Relaxation rate of a birth–death process with inflow

A count n = 0, 1, 2, … rises by one at rate b(n) = 6 (inflow) and falls by one at rate d(n) = 0.25n(n + 1) + min(n, 1) (recombination with an excess partner + service). Bound the generator's gap Δ, with no cut-off on n.

Bounds are rounded outwards (lower ones down, upper ones up), and the constant B in Hardy's inequality is rounded up. Percentages come from the printed bounds.

For any observable f, the differences f(n+1) − f(n) decay under a tridiagonal matrix whose row n is −d(n), a(n) = b(n) + d(n+1), −b(n+1). Constants drop out, so its lowest level is Δ. A positive trial vector with successive ratios v(n) gives Chen's Barta-type bound Δ ≥ inf κ(n), κ = a(n) − d(n)/v(n−1) − b(n+1)v(n).
With v = 1, κ = 0.5n + 0.5 for n ≥ 1, and runs 1.5, 1, 1.5, 2, 2.5, 3, …. Its least value is at n = 1, so Δ ≥ 1.

From π(n+1)/π(n) = b(n)/d(n+1), the equilibrium π runs 0.016, 0.065, 0.155, 0.233, 0.233, 0.164, 0.086, 0.034, 0.011, 0.0028, …, with median 4. Hardy's inequality gives Δ ≥ 1/(4B), where B is the largest product of a tail's probability and the resistance Σ1/(πb) between it and the median. From the unrounded π, the largest on each side are 0.236 × 1.79 for n ≤ 2 and 0.134 × 1.73 for n ≥ 6. So Δ ≥ 1/(4 × 0.423) ≥ 0.591.

To force κ ≥ x, take p(n) = b(n+1)v(n) from the pivots p(n) = a(n) − x − b(n)d(n)/p(n−1):
n | b | d | a | p at x = 2.1, rounded down | at 2.11, up
0 | 6 | 0 | 7.5 | 5.4 | 5.39
1 | 6 | 1.5 | 8.5 | 4.733 | 4.721
2 | 6 | 2.5 | 10 | 4.73 | 4.713
3 | 6 | 4 | 12 | 4.826 | 4.798
4 | 6 | 6 | 14.5 | 4.94 | 4.887
5 | 6 | 8.5 | 17.5 | 5.076 | 4.955
6 | 6 | 11.5 | 21 | 5.306 | 4.965
7 | 6 | 15 | 25 | 5.938 | 4.764
8 | 6 | 19 | 29.5 | 8.201 | 3.461
9 | 6 | 23.5 | 34.5 | – | −8.349
As p(8) ≥ b(9), continue with v = 1. Then κ(9 + j) − 2.1 ≥ 0.5j + 2.9 ≥ 0, so Δ ≥ 2.1. The pivot −8.349 shows that a finite block has a level at or below 2.11, so Δ ≤ 2.11.

The same two tests, with x optimized:
pivots kept | tail v | Δ ≥ | Δ ≤ | width over the best upper bound | seconds
2 | 1 | 1.09 | 4.96 | 184% | 0.02
4 | 1 | 1.65 | 3.02 | 65% | 0.03
6 | 1 | 2.017 | 2.33 | 15% | 0.03
7 | 1 | 2.078 | 2.192 | 5.4% | 0.02
9 | 1 | 2.1054 | 2.1137 | 0.39% | 0.02
11 | 1 | 2.10685 | 2.10714 | 0.014% | 0.02
13 | 1 | 2.10689 | 2.10690 | <0.001% | 0.03

So 2.10689 ≤ Δ ≤ 2.10690, a width of under 0.001% of the upper bound. Hardy reaches 28% of that bound, and v = 1 reaches 47%. The test function n has ⟨b⟩/Var n ≈ 6.00/2.69, about 1.06 times that bound (uncertified).